Two qubits with Heisenberg exchange, and two modes with anisotropic and quadrature coupling

With Pauli matrices X, Y, Z and untruncated oscillators a and b, in units of a's quantum,
H = Z₁ + 2Z₂ − 0.25(X₁X₂ + Y₁Y₂ + Z₁Z₂) + a†a + 2b†b + [(0.3X₁ + 0.15iY₁)a† + h.c.] + [0.6i(Y₁ + Y₂)b† + h.c.].
Bound the ground energy E from below, by sums of squares and by constraints on the ground state's moments.

Bounds are rounded outwards (lower ones down, upper ones up). Gaps and percentages come from the printed numbers, unless stated otherwise.

H is real and commutes with Z₁Z₂(−1)^(a†a + b†b). A Ritz state with up to 8 quanta gives E ≤ −3.47188156, which is S ≈ 0.222 below the uncoupled level at −3.250. Dropping the squares A†A with A = 0.3X₁ + 0.15iY₁ + a and 2A†A with A = 0.3i(Y₁ + Y₂) + b leaves −0.4725 + 1.09Z₁ + 2Z₂ − 0.25(X₁X₂ + Z₁Z₂) − 0.61Y₁Y₂, so E ≥ −3.8335, a gap of 1.6 S.

Any other squares A†A may be dropped too, if what remains acts on the qubits alone. Letting A combine a, a†, b, b† and qubit operators of the same symmetry gives −3.4795, closing 98% of that gap. Further terms in A, the best pair first, with the runners-up in brackets:
Z₁a and Z₁a†: −3.4747, 99% closed (in their place, the pair with Z₁b would reach about −3.4747 and that with Z₁Z₂b −3.4752).
Y₁Y₂b and Y₁Y₂b†: −3.47224, 99.9% closed (in their place, the pair with Z₁Z₂b would reach about −3.47230 and that with Z₁b −3.47255).

Pruned and rounded, such a certificate is H = R + Σ Qᵢⱼvᵢ†vⱼ, with Q positive semidefinite and given by its lower triangle:
v = (X₁, iY₁, X₂, iY₂, iY₁Z₂, a, b, b†, Z₁a, Z₁a†, Y₁Y₂b),
Q = [0.575; −0.518, 0.551; −0.099, 0.009, 1.032; 0.105, 0.02, −1.055, 1.105; 0.094, −0.072, −0.119, 0.122, 0.027; 0, 0, 0, 0, 0, 0.001; −0.148, 0.457, −0.196, 0.412, 0.001, 0, 1.905; 0.148, −0.143, 0.196, −0.188, 0.001, 0, 0, 0.093; 0, 0.163, −0.007, −0.008, 0.023, 0, 0.043, −0.041, 0.958; −0.15, 0.137, 0.007, −0.008, −0.023, 0, 0.041, −0.043, 0, 0.041; 0, 0, 0, 0, 0, 0, 0, 0, 0, 0, 0.002].
Expanding reproduces H's terms with oscillators, for example:
X₁a: 0.163 + 0.137 = 0.3
iY₁a: −0.15
iY₁b: −0.457 − 0.143 = −0.6
iY₂b: −0.412 − 0.188 = −0.6
a†a: 0.001 + 0.958 + 0.041 = 1
b†b: 1.905 + 0.093 + 0.002 = 2
X₁b: −0.148 + 0.148 = 0
X₂b: −0.196 + 0.196 = 0
X₁Z₂a: 0.023 − 0.023 = 0
Z₁X₂a: −0.007 + 0.007 = 0
What remains is R = −3.424 − 0.036Z₁ + 0.034Z₂ − 0.052(X₁X₂ + Y₁Y₂) − 0.062Z₁Z₂, whose lowest eigenvalue gives E ≥ −3.488. This short version closes 96% of the first gap.

Allowing every A that is linear in the oscillators is the same as minimizing ⟨H⟩ over moments of degree 2 with all ⟨A†A⟩ ≥ 0, and gives −3.471893. An eigenstate also has ⟨[H, O]⟩ = 0, which that optimum violates. Of the most violated cases, these four gain most, with shares from unrounded bounds:
[H, X₁Z₂a] = −0.3Z₂ + 0.15Z₁Z₂ − 0.5i(Y₁a − Y₂a) − X₁Z₂a + 2iY₁Z₂a − 0.3(Z₁Z₂a² − Z₁Z₂a†a) + 1.2(X₁X₂ab − X₁X₂b†a − Z₁Z₂ab + Z₁Z₂b†a) has the mean −2.7e-4. Imposed alone, it closes under 1% of what is left.
[H, iY₁Z₂a] = 0.15Z₂ − 0.3Z₁Z₂ − 0.5(X₁a − X₂a) + 2X₁Z₂a − iY₁Z₂a − 0.6(Z₁Z₂a² + Z₁Z₂a†a) + 1.2i(Y₁X₂ab − Y₁X₂b†a) has the mean −2.7e-4. Imposed alone, it closes under 1% of what is left.
[H, iY₁a] = 0.15 − 0.3Z₁ + 2X₁a − iY₁a − 0.5(X₁Z₂a − Z₁X₂a) − 0.6(Z₁a² + Z₁a†a) has the mean 2.5e-4. Imposed alone, it closes under 1% of what is left.
[H, X₁a] = −0.3 + 0.15Z₁ − X₁a + 2iY₁a − 0.5i(Y₁Z₂a − Z₁Y₂a) − 0.3(Z₁a² − Z₁a†a) − 1.2(Z₁ab − Z₁b†a) has the mean 2.5e-4. Imposed alone, it closes under 1% of what is left.
A ground state has ⟨O†[H, O]⟩ ≥ 0 as well, since O cannot lower its energy. The cases that limit the fourth moments are
O = a²: ⟨0.6X₁a†²a + 0.3iY₁a†²a + 2a†²a²⟩ ≤ 0.
O = ab: ⟨0.6i(Y₁a†b†a + Y₂a†b†a) + 0.3X₁a†b†b + 0.15iY₁a†b†b + 3a†b†ab⟩ ≤ 0.
O = b²: ⟨1.2i(Y₁b†²b + Y₂b†²b) + 4b†²b²⟩ ≤ 0.

In the table O runs over the products whose commutator fits the degree, and ⟨Oᵢ†[H, Oⱼ]⟩ is a positive matrix.
constraints | moments | lower bound | gap/S | time
degree 2: squares | 65 | −3.471893 | 5.2e-5 | 20 ms
and [H, O] | 65 | −3.4718870 | 2.5e-5 | 20 ms
and O†[H, O] | 65 | −3.4718870 | 2.5e-5 | 60 ms
degree 4: squares alone | 291 | −3.471893 | 5.2e-5 | 0.2 s
and O†[H, O] for O = a², ab, b² | 291 | −3.47188171 | 6.8e-7 | 0.3 s
and [H, O] | 291 | −3.47188163 | 3.2e-7 | 0.4 s
and O†[H, O] | 291 | −3.47188158* | 9.0e-8 | 0.9 s
*Proved, but the solver was too inaccurate to tell whether these constraints give more.
Squares of degree 4 alone gain nothing, as their quartic terms cannot cancel. The solver's residuals are bounded with the ground state's ‖aᵏψ‖ ≤ 0.45ᵏ and ‖bᵏψ‖ ≤ 0.6ᵏ, which follow from taking those powers for O. Maximizing ⟨H⟩ under the last row's constraints gives E ≤ −3.4718815 with no trial state.

With ⟨H⟩ held below the Ritz bound, the sixth row encloses these moments of the equal mixture of ground states:
moment | first row's optimum (uncertified) | proved
⟨Z₁⟩ | −0.918 | [−0.9183, −0.9182]
⟨Z₂⟩ | −0.971 | [−0.9715, −0.9714]
⟨X₁X₂⟩ | −0.014 | [−0.0144, −0.0143]
⟨Y₁Y₂⟩ | 0.090 | [0.0903, 0.0904]
⟨Z₁Z₂⟩ | 0.896 | [0.8956, 0.8957]
⟨X₁a⟩ | −0.123 | [−0.1233, −0.1232]
⟨iY₁a⟩ | 0.126 | [0.1264, 0.1265]
⟨iY₁b⟩ | 0.172 | [0.1724, 0.1725]
⟨iY₂b⟩ | 0.131 | [0.1309, 0.1310]